Testing seven moments of two boson modes

The a are boson annihilation operators. Does any state have these means?
  (a) ⟨a₂²⟩ = −0.1, ⟨a₁a₂³⟩ = −0.2, ⟨a₂†a₂⟩ = 0.15, ⟨a₂†a₂³⟩ = −0.1, ⟨a₂†²a₂²⟩ = 0.1, ⟨a₂†a₁a₂²⟩ = −0.2, ⟨a₁†a₂†a₁a₂⟩ = 0.2
  (b) ⟨a₂²⟩ = −0.1, ⟨a₁a₂³⟩ = −0.7, ⟨a₂†a₂⟩ = 1.15, ⟨a₂†a₂³⟩ = −0.1, ⟨a₂†²a₂²⟩ = 1, ⟨a₂†a₁a₂²⟩ = 0.4, ⟨a₁†a₂†a₁a₂⟩ = 0.1
  (c) ⟨a₂²⟩ = −0.5, ⟨a₁a₂³⟩ = −0.1, ⟨a₂†a₂⟩ = 0.62, ⟨a₂†a₂³⟩ = −0.2, ⟨a₂†²a₂²⟩ = 0.92, ⟨a₂†a₁a₂²⟩ = −0.9, ⟨a₁†a₂†a₁a₂⟩ = 0.58
  (d) ⟨a₂²⟩ = −0.6, ⟨a₁a₂³⟩ = 0.6, ⟨a₂†a₂⟩ = 1, ⟨a₂†a₂³⟩ = −0.1, ⟨a₂†²a₂²⟩ = 0, ⟨a₂†a₁a₂²⟩ = 0.1, ⟨a₁†a₂†a₁a₂⟩ = 0.1

(a) For A = x₁·a₁a₂ + x₂·a₂†² + x₃·a₂†a₂ with real x, every state has ⟨A†A⟩ = xᵀMx ≥ 0. Here Mᵢⱼ is the real part of ⟨Oᵢ†Oⱼ⟩, for the operators O in A. The given means are real, so the adjoint of each operator has the same mean:
  M₁₁ = ⟨a₁†a₂†a₁a₂⟩; M₁₂ = ⟨a₁a₂³⟩; M₁₃ = ⟨a₂†a₁a₂²⟩
  M₂₂ = 2 + 4⟨a₂†a₂⟩ + ⟨a₂†²a₂²⟩; M₂₃ = 2⟨a₂²⟩ + ⟨a₂†a₂³⟩
  M₃₃ = ⟨a₂†a₂⟩ + ⟨a₂†²a₂²⟩
With the given numbers, M = [[0.2, −0.2, −0.2], [−0.2, 2.7, −0.3], [−0.2, −0.3, 0.25]]. No principal 2 × 2 minor is negative. Completing squares,
  20xᵀMx = 4(x₁ − x₂ − x₃)² + (−10x₂ + x₃)² − 50x₂².

The squared forms are independent, so a negative coefficient makes xᵀMx negative for some x, and no state has these means. For example, A = 4a₁a₂ + 3a₂†a₂ + a₂†² demands 2 + 12⟨a₂²⟩ + 13⟨a₂†a₂⟩ + 8⟨a₁a₂³⟩ + 24⟨a₂†a₁a₂²⟩ + 16⟨a₁†a₂†a₁a₂⟩ + 6⟨a₂†a₂³⟩ + 10⟨a₂†²a₂²⟩ ≥ 0, but 2 + 12·(−0.1) + 13·0.15 + 8·(−0.2) + 24·(−0.2) + 16·0.2 + 6·(−0.1) + 10·0.1 = −0.05.

(b) With the given numbers, M = [[0.1, −0.7, 0.4], [−0.7, 7.6, −0.3], [0.4, −0.3, 2.15]]. Completing squares,
  20xᵀMx = 2(x₁ − 7x₂ + 4x₃)² + (1/11)(50x₂ + 11x₃)² − (1906/11)x₂².

No state has these means: A = 7a₁a₂ − a₂†a₂ + a₂†² demands 2 − 4⟨a₂²⟩ + 5⟨a₂†a₂⟩ + 14⟨a₁a₂³⟩ − 14⟨a₂†a₁a₂²⟩ + 49⟨a₁†a₂†a₁a₂⟩ − 2⟨a₂†a₂³⟩ + 2⟨a₂†²a₂²⟩ ≥ 0, but 2 − 4·(−0.1) + 5·1.15 + 14·(−0.7) − 14·0.4 + 49·0.1 − 2·(−0.1) + 2 = −0.15.

(c) With the given numbers, M = [[0.58, −0.1, −0.9], [−0.1, 5.4, −1.2], [−0.9, −1.2, 1.54]]. Completing squares,
  50xᵀMx = (1/29)(29x₁ − 5x₂ − 45x₃)² + (1/6032)(−1965x₂ + 208x₃)² − (77165/208)x₂².

No state has these means: A = 4a₁a₂ + 3a₂†a₂ + a₂†² demands 2 + 12⟨a₂²⟩ + 13⟨a₂†a₂⟩ + 8⟨a₁a₂³⟩ + 24⟨a₂†a₁a₂²⟩ + 16⟨a₁†a₂†a₁a₂⟩ + 6⟨a₂†a₂³⟩ + 10⟨a₂†²a₂²⟩ ≥ 0, but 2 + 12·(−0.5) + 13·0.62 + 8·(−0.1) + 24·(−0.9) + 16·0.58 + 6·(−0.2) + 10·0.92 = −1.06.

(d) With the given numbers, M = [[0.1, 0.6, 0.1], [0.6, 6, −1.3], [0.1, −1.3, 1]]. Completing squares,
  10xᵀMx = (x₁ + 6x₂ + x₃)² + (1/9)(−19x₂ + 9x₃)² − (145/9)x₂².

No state has these means: A = 5a₁a₂ − 2a₂†a₂ − a₂†² demands 2 + 8⟨a₂²⟩ + 8⟨a₂†a₂⟩ − 10⟨a₁a₂³⟩ − 20⟨a₂†a₁a₂²⟩ + 25⟨a₁†a₂†a₁a₂⟩ + 4⟨a₂†a₂³⟩ + 5⟨a₂†²a₂²⟩ ≥ 0, but 2 + 8·(−0.6) + 8 − 10·0.6 − 20·0.1 + 25·0.1 + 4·(−0.1) = −0.7.